Free energy of the four-state Potts ferromagnet on the square lattice with two types of bond

The infinite square lattice has sites A and B in each cell (x,y). With a bare letter meaning cell 0, the bonds of type 1 are the translates of A–A(0,1), A–B and B–B(0,1); those of type 2 are the translates of A–B(−1,0). Each site has one of the colours a, b, c, d, and δᵢⱼ is 1 for equal colours and 0 otherwise. The Boltzmann weight has a factor (3/2)^δᵢⱼ for each bond of type 1 and 8^δᵢⱼ for each bond of type 2. Z sums these weights on a box of N sites with free boundaries. Bound p = lim (ln Z)/N, which is −βf per site.

Bounds are rounded outwards (lower ones down, upper ones up). Gaps and percentages come from the printed numbers.

The best product state found is uniform. By Gibbs–Bogoliubov, p is at least any state's entropy plus its mean log weight, here ln 4 + (3/8) ln(3/2) + (1/8) ln 8, so p ≥ 1.7982.

Order the sites by y, then x, then letter, and write the weight as a product of one factor W per site, which depends on that site and on a few earlier ones, its shield. Summing over the last site turns its W into a number R(shield), and so on backwards, so each site multiplies Z by between min R and max R. Moving a positive factor from some sites in one W to their translates in another leaves p unchanged, and can make R more even. Each site is numbered 0, and its shield 1, 2, … is the first k of its list.
A: B(−1,0), A(0,−1), B(0,−1), A(1,−1), B(1,−1), A(−1,0), A(2,−1), B(−2,0)
B: A, B(0,−1), A(1,−1), B(1,−1), A(2,−1), B(−1,0), B(2,−1), A(−1,0)
Shield states are listed up to permuting the colours.

With nothing moved, only the sites that interact with site 0 matter.
A: W = (3/2)^δ₀₂ · 8^δ₀₁, so R(aa) = 12 + 3 = 15, R(ab) = 8 + 3/2 + 2 = 23/2.
B: W = (3/2)^(δ₀₁ + δ₀₂), so R(aa) = 9/4 + 3 = 21/4, R(ab) = 2×3/2 + 2 = 5.
Hence 23/2 × 5 ≤ e^(2p) ≤ 15 × 21/4, and 2.025 ≤ p ≤ 2.184.

At k = 3, move factors from 1,2 of A to 0,3 of B; 1,2 of B to 0,3 of A and 2,3 of B to 1,0 of A.
A: W = (3/2)^δ₀₂ · 8^δ₀₁ · (13/17)^δ₁₂ · (20/19)^δ₀₃ · (29/28)^δ₀₁, so R(aaa) = 10.004 + 3×0.765 ≈ 12.30, R(aab) = 9.504 + 0.805 + 2×0.765 ≈ 11.84, R(aba) = 8.72 + 1.50 + 2 = 12.22, R(abb) = 8.2857 + 1.5789 + 2 ≈ 11.86, R(abc) = 8.29 + 1.50 + 1.05 + 1 = 11.84.
B: W = (3/2)^(δ₀₁ + δ₀₂) · (17/13)^δ₀₃ · (19/20)^δ₁₂ · (28/29)^δ₂₃, so R(aaa) = 2.69881 + 3×0.91724 ≈ 5.451, R(aab) = 2.138 + 1.242 + 2×0.950 = 5.280, R(aba) = 1.962 + 1.500 + 2 = 5.462, R(abb) = 1.4483 + 1.8939 + 2×0.9655 ≈ 5.273, R(abc) = 2×1.500 + 1.308 + 1 = 5.308.
Hence, rounding outwards, 11.83 × 5.273 ≤ e^(2p) ≤ 12.30 × 5.462, and 2.066 ≤ p ≤ 2.104.

At k = 4, move factors from 1,2 of A to 0,3 of B; 1,3 of A to 0,4 of B; 1,2 of B to 0,3 of A; 1,3 of B to 0,4 of A and 2,3 of B to 1,0 of A.
A: W = (3/2)^δ₀₂ · 8^δ₀₁ · (16/21)^δ₁₂ · (26/27)^(−δ₀₁ + δ₁₃) · (19/18)^δ₀₃ · (32/31)^δ₀₄, so R(aaaa) = 9.962 + 3×0.734 ≈ 12.16, R(aaab) = 11.88, R(aaba) = 12.13, R(aabb) = 11.85, R(aabc) = 11.85, R(abaa) = 12.09, R(abab) = 11.86, R(abac) = 8.444 + 1.444 + 0.994 + 0.963 ≈ 11.85, R(abba) = 12.16, R(abbb) = 11.94, R(abbc) = 11.92, R(abca) = 12.13, R(abcb) = 11.91, R(abcc) = 11.90, R(abcd) = 11.90.
B: W = (3/2)^(δ₀₁ + δ₀₂) · (21/16)^δ₀₃ · (27/26)^(δ₀₄ − δ₂₃) · (18/19)^δ₁₂ · (31/32)^δ₁₃, so R(aaaa) = 5.362, R(aaab) = 2.6099 + 0.9178 + 2×0.8838 ≈ 5.295, R(aaba) = 5.352, R(aabb) = 5.318, R(aabc) = 5.306, R(abaa) = 1.9806 + 1.4531 + 2×0.9688 ≈ 5.371, R(abab) = 5.354, R(abac) = 5.335, R(abba) = 5.322, R(abbb) = 5.339, R(abbc) = 5.303, R(abca) = R(abcb) = 5.370, R(abcc) = 5.363, R(abcd) = 5.351.
Hence, rounding outwards, 11.84 × 5.295 ≤ e^(2p) ≤ 12.17 × 5.372, and 2.069 ≤ p ≤ 2.091.

At k = 5, move factors from 1,2 of A to 0,3 of B; 1,3 of A to 0,4 of B; 1,4 of A to 0,5 of B; 1,2 of B to 0,3 of A; 1,3 of B to 0,4 of A and 2,3 of B to 1,0 of A.
A: W = (3/2)^δ₀₂ · 8^δ₀₁ · (29/38)^δ₁₂ · (29/30)^(−δ₀₁ + δ₁₃) · (46/47)^δ₁₄ · (41/39)^δ₀₃ · (61/59)^δ₀₄. The 51 sums run from R(abaaa) = 8.510 + 1.419 + 2×0.946 ≈ 11.82 to R(aaaaa) = 9.742 + 3×0.722 ≈ 11.91.
B: W = (3/2)^(δ₀₁ + δ₀₂) · (38/29)^δ₀₃ · (30/29)^(δ₀₄ − δ₂₃) · (47/46)^δ₀₅ · (39/41)^δ₁₂ · (59/61)^δ₁₃. The 51 sums run from R(abbcd) = 1.450 + 1.900 + 1 + 0.988 = 5.338 to R(aaaaa) = 2.7715 + 3×0.8894 ≈ 5.440.
Hence, rounding outwards, 11.82 × 5.337 ≤ e^(2p) ≤ 11.91 × 5.440, and 2.072 ≤ p ≤ 2.086.

Next, arbitrary moved factors are optimized for each side separately, the lower one by a local search. The upper bound is then the Markov entropy decomposition, which replaces the entropy per site by that of a site given its shield. Gaps are relative to Δ = p − 1.7983, the gain over uniformly random states, which is 0.279 at the midpoint of the best bounds.
k | shield states | p ≥ | p ≤ | gap/Δ | time
2 | 4 | 2.025 | 2.184 | 57% | 0.1 s
3 | 10 | 2.067 | 2.102 | 13% | 0.1 s
4 | 30 | 2.0727 | 2.0825 | 3.5% | 0.1 s
5 | 102 | 2.0749 | 2.0797 | 1.7% | 0.2 s
6 | 374 | 2.0759 | 2.0789 | 1.1% | 0.3 s
7 | 1,430 | 2.0763 | 2.0777 | 0.50% | 1 s
8 | 5,590 | 2.07651 | 2.07727 | 0.27% | 12 s

Adding B(0,−1) for A and A(1,−1) for B at k = 3 divides the gap by 4.5, while adding A(−1,0) for A and B(−1,0) for B at k = 6 removes 38% of it. The Bethe approximation, 2.0688, lies 2.8% of Δ below the best lower bound. At k = 6, the upper bound is 2.184 with nothing moved, no better with one-site factors, 2.0800 with pairs and 2.0789 with triples, as with all factors.

The local distribution that attains the k = 8 upper bound has, uncertified, ⟨δᵢⱼ⟩ = 0.367 on type 1 and ⟨δᵢⱼ⟩ = 0.741 on type 2, against 0.250 and 0.250 in the product state. With the weight 8^(δᵢⱼ) changed to w^(δᵢⱼ), the bounds on p are these.
w | product state ≥ | k = 6 ≥ | k = 6 ≤
3 | 1.675 | 1.76781 | 1.76863
5 | 1.739 | 1.9140 | 1.9159
6 | 1.762 | 1.9739 | 1.9762
8 | 1.798 | 2.0759 | 2.0789
10 | 1.871 | 2.1608 | 2.1642
15 | 2.031 | 2.3257 | 2.3300